Ten impenetrable particles of unequal masses

Point particles of masses 1, 1, 1, 1, 1, 3, 1, 3, 3 and 1 keep that order in a hard box of length 1. H = −Σ(1/mᵢ)∂ᵢ², and ψ vanishes at every contact, so this is a billiard in a 10-simplex. Bound its ground energy E, in units of π².

Bounds are rounded outwards (lower ones down, upper ones up). Percentages come from the printed bounds.

Equal masses m are free fermions with E = 385/m, and adding mass lowers E, so 385/3 ≤ E ≤ 385.

Let s₀, …, s₁₀ be the gaps. Their product φ is positive, and its local energy Hφ/φ, whose minimum is a lower bound (Barta), is 2/(s₀s₁) + 2/(s₁s₂) + 2/(s₂s₃) + 2/(s₃s₄) + 2/(s₄s₅) + 2/(3s₅s₆) + 2/(s₆s₇) + 2/(3s₇s₈) + 2/(3s₈s₉) + 2/(s₉s₁₀). Apply AM–GM with the weights (8, 5, 6, 5, 7, 3, 7, 3, 3, 8)/55. The resulting monomial is least at s = (8, 13, 11, 11, 12, 10, 10, 10, 6, 11, 8)/110, so π²E ≥ 8×55³/(5¹⁰·6¹²·7¹⁴·8³²·9⁹·10³⁰·11³³·12¹²·13¹³)^(1/55), or E ≥ 185.0.

Dropping the kinetic energy of every (k + 1)-th particle turns it into a wall that may stand anywhere. A block between walls costs e/length², and by Hölder the blocks together cost at least (Σ∛e)³. Unequal blocks are triangles and tetrahedra, certified by finite elements. Their e and all cube roots are rounded down.

k | frozen particles | blocks' masses and e | cost
1 | 1, 3, 5, 7, 9 | (1) 1; (1) 1; (3) 1/3; (3) 1/3; (1) 1 | (1 + 1 + 0.693 + 0.693 + 1)³ ≥ 84.37
1 | 2, 4, 6, 8, 10 | (1) 1; (1) 1; (1) 1; (1) 1; (3) 1/3 | (1 + 1 + 1 + 1 + 0.693)³ ≥ 103.3
2 | 1, 4, 7, 10 | (1, 1) 5; (1, 3) 3.111; (3, 3) 5/3 | (1.709 + 1.459 + 1.185)³ ≥ 82.48
2 | 2, 5, 8 | (1) 1; (1, 1) 5; (3, 1) 3.111; (3, 1) 3.111 | (1 + 1.709 + 1.459 + 1.459)³ ≥ 178.1
2 | 3, 6, 9 | (1, 1) 5; (1, 1) 5; (1, 3) 3.111; (1) 1 | (1.709 + 1.709 + 1.459 + 1)³ ≥ 202.9
3 | 1, 5, 9 | (1, 1, 1) 14; (3, 1, 3) 7.028; (1) 1 | (2.410 + 1.915 + 1)³ ≥ 150.9
3 | 2, 6, 10 | (1) 1; (1, 1, 1) 14; (1, 3, 3) 7.330 | (1 + 2.410 + 1.942)³ ≥ 153.3
3 | 3, 7 | (1, 1) 5; (1, 1, 3) 10.12; (3, 3, 1) 7.330 | (1.709 + 2.163 + 1.942)³ ≥ 196.5
3 | 4, 8 | (1, 1, 1) 14; (1, 3, 1) 10.83; (3, 1) 3.111 | (2.410 + 2.212 + 1.459)³ ≥ 224.8

Each particle moves in k of its k + 1 rows, so E ≥ 84.37 + 103.3 ≥ 187.6, E ≥ (82.48 + 178.1 + 202.9)/2 ≥ 231.7 and E ≥ (150.9 + 153.3 + 196.5 + 224.8)/3 ≥ 241.8. From above, try Πsᵃ, with a power a for each gap.

gap | adjacent Σ1/m | a | Σ(1/m)/(2a − 1) | mean s
s₀ | 1 | 5/4 | 2/3 | 3.5/44.5 = 0.079
s₁ | 1 + 1 = 2 | 7/4 | 4/5 | 4.5/44.5 = 0.101
s₂ | 1 + 1 = 2 | 7/4 | 4/5 | 4.5/44.5 = 0.101
s₃ | 1 + 1 = 2 | 7/4 | 4/5 | 4.5/44.5 = 0.101
s₄ | 1 + 1 = 2 | 7/4 | 4/5 | 4.5/44.5 = 0.101
s₅ | 1 + 1/3 = 4/3 | 3/2 | 2/3 | 4/44.5 = 0.090
s₆ | 1/3 + 1 = 4/3 | 3/2 | 2/3 | 4/44.5 = 0.090
s₇ | 1 + 1/3 = 4/3 | 3/2 | 2/3 | 4/44.5 = 0.090
s₈ | 1/3 + 1/3 = 2/3 | 5/4 | 4/9 | 3.5/44.5 = 0.079
s₉ | 1/3 + 1 = 4/3 | 3/2 | 2/3 | 4/44.5 = 0.090
s₁₀ | 1 | 5/4 | 2/3 | 3.5/44.5 = 0.079

With Σ(2a + 1) = 44.5 and the fourth column's sum, Dirichlet's integral gives π²E ≤ 43.5×42.5×(344/45)/4. A polynomial factor improves on it:

degree | terms | E ≤ | excess over 241.8 | time
0 | 1 | 358.0 | 48% | 7 ms
1 | 11 | 356.5 | 47% | 8 ms
2 | 66 | 328.8 | 36% | 10 ms
3 | 286 | 322.0 | 33% | 0.2 s

So 241.8 ≤ E ≤ 322.0, where the lower bound is that of k = 3. The last trial state has the mean gaps (0.081, 0.103, 0.104, 0.104, 0.103, 0.090, 0.089, 0.088, 0.071, 0.088, 0.079).